Anisotropic Rabi model with a Kerr term: sixth level of a sector

A doublet (σz = ±1, σ₊ = σ₋† = |↑⟩⟨↓|) couples to an untruncated oscillator a. In units of a's quantum,
H = a†a + 0.25σz + 0.2a†²a² + 0.4(aσ₊ + a†σ₋) + 0.8(a†σ₊ + aσ₋).
Enclose the sixth-lowest eigenvalue E among the states that H connects to |0,↑⟩ (no quanta).

Bounds are rounded outwards (lower ones down, upper ones up). Gaps and percentage errors come from the printed numbers.

aσ₋ annihilates |0,↑⟩, and a†σ₋ and a†σ₊ alternately generate |0,↑⟩, |1,↓⟩, |2,↑⟩, |3,↓⟩, |4,↑⟩, …. In this chain d(n) = ⟨n|H|n⟩ and β(n) = ⟨n−1|H|n⟩², counting sites from 0.
|2j,↑⟩: d(2j) = 2j + 0.25 + 0.2(2j)(2j−1) = 0.8j² + 1.6j + 0.25, β(2j) = 0.64(2j).
|2j+1,↓⟩: d(2j+1) = (2j+1) − 0.25 + 0.2(2j+1)(2j) = 0.8j² + 2.4j + 0.75, β(2j+1) = 0.16(2j+1).
Thus d = 0.25, 0.75, 2.65, 3.95, 6.65, 8.75, 12.25, 15.15, … and β = 0, 0.16, 1.28, 0.48, 2.56, 0.8, 3.84, 1.12, ….

For any weight q > 0, a link can lower the energy by at most qψ(n)² + (β/q)ψ(n−1)², by a completed square. So H ≥ diag R, with R(n) = d(n) − q(n) − β(n+1)/q(n+1) and q(0) = 0. For the tail, q(2j) = 0.5(2j) and q(2j+1) = 0.5(2j+1) give
R(2j) = 0.8j² + 1.6j + 0.25 − 0.5(2j) − 0.32 = 0.8j² + 0.6j − 0.07,
R(2j+1) = 0.8j² + 2.4j + 0.75 − 0.5(2j+1) − 1.28 = 0.8j² + 1.4j − 1.03.
Beyond site 8, R(n) ≥ R(9) = 17.37 ≥ x = 8.395, so there the pivots of H − x, eliminated inwards by p(n) = d(n) − x − β(n+1)/p(n+1), are at least q(n). From q(9) = 4.5, rounding down:
p(8): 11.055 − 1.44/4.5 → 10.735
p(7): 6.755 − 5.12/10.735 → 6.278
p(6): 3.855 − 1.12/6.278 → 3.676
p(5): 0.355 − 3.84/3.676 → −0.69
p(4): −1.745 + 0.8/0.69 → −0.586
p(3): −4.445 + 2.56/0.586 → −0.077
p(2): −5.745 + 0.48/0.077 → 0.488
p(1): −7.645 − 1.28/0.488 → −10.268
p(0): −8.145 + 0.16/10.268 → −8.13
With five negative pivots, Sylvester's law of inertia allows at most five levels below x, so E ≥ 8.395.

Cutting the chain after site 8 can only raise each level (Ritz). At x = 8.397, rounding up:
p(8): 11.053 → 11.053
p(7): 6.753 − 5.12/11.053 → 6.29
p(6): 3.853 − 1.12/6.29 → 3.675
p(5): 0.353 − 3.84/3.675 → −0.691
p(4): −1.747 + 0.8/0.691 → −0.589
p(3): −4.447 + 2.56/0.589 → −0.1
p(2): −5.747 + 0.48/0.1 → −0.947
p(1): −7.647 + 1.28/0.947 → −6.295
p(0): −8.147 + 0.16/6.295 → −8.121
Six are negative, so E < 8.397.

Likewise, with more digits and enough sites to converge, for levels 1 to 7:
level | uncoupled | lower | upper
1 | 0.25 | −0.1407 | −0.1406
2 | 0.75 | 0.5742 | 0.5743
3 | 2.65 | 2.6296 | 2.6297
4 | 3.95 | 3.7423 | 3.7424
5 | 6.65 | 6.8683 | 6.8684
6 | 8.75 | 8.3958 | 8.3959
7 | 12.25 | 12.6348 | 12.6349
Levels 1 and 2 stay at least 0.714 apart.

Levels 5 to 7 have the mean spacing D ≈ 2.88. Each row is a separate certificate, whose pivots keep more digits than the worked ones.
last site kept | lower (pivots) | upper (chain cut there) | gap/D | time
5 | 8.26 | 9.15 | 0.31 | 3 ms
6 | 8.374 | 8.421 | 0.016 | 3 ms
7 | 8.3920 | 8.3977 | 0.0020 | 3 ms
8 | 8.395802 | 8.395860 | 2.0e-5 | 4 ms
9 | 8.3958408 | 8.3958425 | 5.9e-7 | 4 ms
10 | 8.3958420515 | 8.3958420580 | 2.3e-9 | 3 ms

The uncertified eigenvector's largest weights are 51% on |5,↓⟩, 30% on |4,↑⟩ and 14% on |6,↑⟩, with ⟨a†a⟩ ≈ 4.77 and ⟨σz⟩ ≈ −0.105. Second-order perturbation theory about site 5 gives 8.75 + 0.8/2.1 − 3.84/3.5 ≈ 8.034, which is too low by 13% of D.